A ground-state bootstrap for a spin-½ chain with XYY and XZX terms

Each site n ∈ ℤ has a spin ½, with Pauli matrices Xₙ, Yₙ, Zₙ, and

H = Σₙ [−XₙYₙ₊₁Yₙ₊₂ − 0.75 XₙZₙ₊₁Xₙ₊₂].

Without a trial state, bound ⟨XₙXₙ₊₂⟩ and the energy per site, e, in every translation-invariant ground state.

Bounds are rounded outwards (lower ones down, upper ones up). Widths and percentages come from the printed bounds.

A ground state is stationary and no local operator A can lower its energy, so ⟨[H, A]⟩ = 0 and ⟨A†[H, A]⟩ ≥ 0. Here

[H, Xₙ] = 2i(Xₙ₋₂Yₙ₋₁Zₙ − 0.75Xₙ₋₁YₙXₙ₊₁ + Xₙ₋₁ZₙYₙ₊₁),
[H, Yₙ] = 2i(−0.75Xₙ₋₂Zₙ₋₁Zₙ + 0.75Xₙ₋₁XₙXₙ₊₁ − ZₙYₙ₊₁Yₙ₊₂ − 0.75ZₙZₙ₊₁Xₙ₊₂),
[H, Zₙ] = 2i(−Xₙ₋₂Yₙ₋₁Xₙ + 0.75Xₙ₋₂Zₙ₋₁Yₙ − Xₙ₋₁XₙYₙ₊₁ + YₙYₙ₊₁Yₙ₊₂ + 0.75YₙZₙ₊₁Xₙ₊₂).

A semidefinite program over locally translation-invariant density matrices on four spins gives only ⟨XₙXₙ₊₂⟩ ≥ −1. Each line adds one equation, or the real part of one inequality, rescaled and with its strings translated to the origin. It was picked for its gain and brevity, from up to 12 violated ones tried at that step. Its value at the previous optimum and the program's new bound follow.
- A = 2X₁ − 2iY₁ − iY₁Z₂: ⟨36X₁X₃ − 16X₁X₂X₃ + 56X₁Y₂Y₃ + 57X₁Z₂X₃ + 12X₁Z₂X₃Z₄⟩ ≥ 0 (was −36.00), and now ⟨XₙXₙ₊₂⟩ ≥ −0.882.
- A = Y₁Z₂: ⟨4X₁X₃ + 3Z₁X₃ + 3X₁Z₂Z₃Z₄ − 4Y₁Y₂Y₃Y₄ − 3Y₁Y₂Z₃X₄⟩ = 0 (was −7.83), and now ⟨XₙXₙ₊₂⟩ ≥ −0.808.
- A = 2X₁ − iY₁ + Z₁Z₂: ⟨6X₁ − 20X₁X₃ + 6Z₁X₃ − 38X₁Y₂Y₃ − 33X₁Z₂X₃ + 6X₁Z₂Z₄ + 6X₁Z₂Z₃Z₄ − 8Y₁Y₂Y₃Y₄ − 6Y₁Y₂Z₃X₄⟩ ≤ 0 (was 4.48), and now ⟨XₙXₙ₊₂⟩ ≥ −0.768.
- A = Z₁Y₂: ⟨4X₁X₂ + 3X₁Z₃ − 4Y₁Y₃ + 4X₁Y₂X₃Y₄ − 3X₁Z₂Y₃Y₄ + 4Z₁Z₂Y₃Y₄ + 3Z₁Z₂Z₃X₄⟩ = 0 (was −0.89), and now ⟨XₙXₙ₊₂⟩ ≥ −0.763.

Starting afresh from ⟨XₙXₙ₊₂⟩ ≤ 1:
- A = 2X₁ + 2iY₁ − iY₁Z₂: ⟨36X₁X₃ + 16X₁X₂X₃ − 56X₁Y₂Y₃ − 57X₁Z₂X₃ + 12X₁Z₂X₃Z₄⟩ ≤ 0 (was 36.00), and now ⟨XₙXₙ₊₂⟩ ≤ 0.926.
- A = Y₁Z₂: ⟨4X₁X₃ + 3Z₁X₃ + 3X₁Z₂Z₃Z₄ − 4Y₁Y₂Y₃Y₄ − 3Y₁Y₂Z₃X₄⟩ = 0 (was 4.35), and now ⟨XₙXₙ₊₂⟩ ≤ 0.842.
- A = 2X₁ + iY₁ − Z₁Z₂: ⟨6X₁ + 20X₁X₃ − 6Z₁X₃ − 38X₁Y₂Y₃ − 33X₁Z₂X₃ + 6X₁Z₂Z₄ − 6X₁Z₂Z₃Z₄ + 8Y₁Y₂Y₃Y₄ + 6Y₁Y₂Z₃X₄⟩ ≤ 0 (was 11.20), and now ⟨XₙXₙ₊₂⟩ ≤ 0.792.
- A = Y₁: ⟨3X₁X₂X₃ − 3X₁Z₂Z₃ − 4Z₁Y₂Y₃ − 3Z₁Z₂X₃⟩ = 0 (was −1.27), and now ⟨XₙXₙ₊₂⟩ ≤ 0.771.

Starting afresh from e ≤ 1.139:
- A = 3Y₁Z₂ + iZ₁Z₂: ⟨18X₁Z₂ + 18Z₁X₂ − 80X₁Y₂Y₃ − 93X₁Z₂X₃ + 24X₁X₂Y₃Y₄ + 18X₁X₂Z₃X₄⟩ ≤ 0 (was 153.53), and now e ≤ 0.397.
- A = X₁Z₂: ⟨4X₁Y₂Y₃ + X₁Z₂X₃⟩ ≥ 0 (was −2.06), and now e ≤ 0.211.
- A = Y₁Z₂ − iZ₁Z₂: ⟨6X₁Z₂ + 6Z₁X₂ + 16X₁Y₂Y₃ + 21X₁Z₂X₃ + 8X₁X₂Y₃Y₄ + 6X₁X₂Z₃X₄⟩ ≥ 0 (was −17.40), and now e ≤ 0.001.

The state may be averaged over complex conjugation and over the Pauli strings that commute with H, which settles many equations. With the remaining ones that fit the window (for single strings A within it), and the inequalities of all A on k adjacent spins, the bounds are as follows. Widths are those of e, relative to the estimate |e| ≈ 1.08078 from the trial state below.

spins | k | equations | ⟨XₙXₙ₊₂⟩ | e | width / |e| | time
3 | 1 | 1 | −0.941 to 0.947 | −1.251 to 0.001 | 116% | 0.08 s
4 | 2 | 5 | −0.651 to 0.703 | −1.139 to 0.001 | 105% | 0.2 s
5 | 3 | 22 | −0.317 to 0.406 | −1.08653 to −0.475 | 57% | 2 s
6 | 3 | 92 | −0.257 to 0.354 | −1.083 to −0.484 | 55% | 29 s

A matrix-product state of bond dimension 32 has ⟨XₙXₙ₊₂⟩ = 0.0979 and proves e ≤ −1.08078. On five spins:

conditions | ⟨XₙXₙ₊₂⟩
equations only | −0.709 to 0.727
equations, k = 1 | −0.650 to 0.665
equations, k = 2 | −0.531 to 0.606
equations, k = 3 | −0.317 to 0.406
e ≤ −1.08078 only | −0.002 to 0.160
equations, k = 3, e ≤ −1.08078 | 0.052 to 0.113

The interval from commutators, of width 0.723, is 4.5 times wider than the one from the trial energy, of width 0.162. On five spins positivity alone gives e ≥ −1.08735, and commutators raise that to −1.08653, closing about 12% of its gap to −1.08078. Without a trial state, the best bounds are −0.257 ≤ ⟨XₙXₙ₊₂⟩ ≤ 0.354 and −1.083 ≤ e ≤ −0.484. They come from the first table's row for six spins. The programs' certificates are not printed.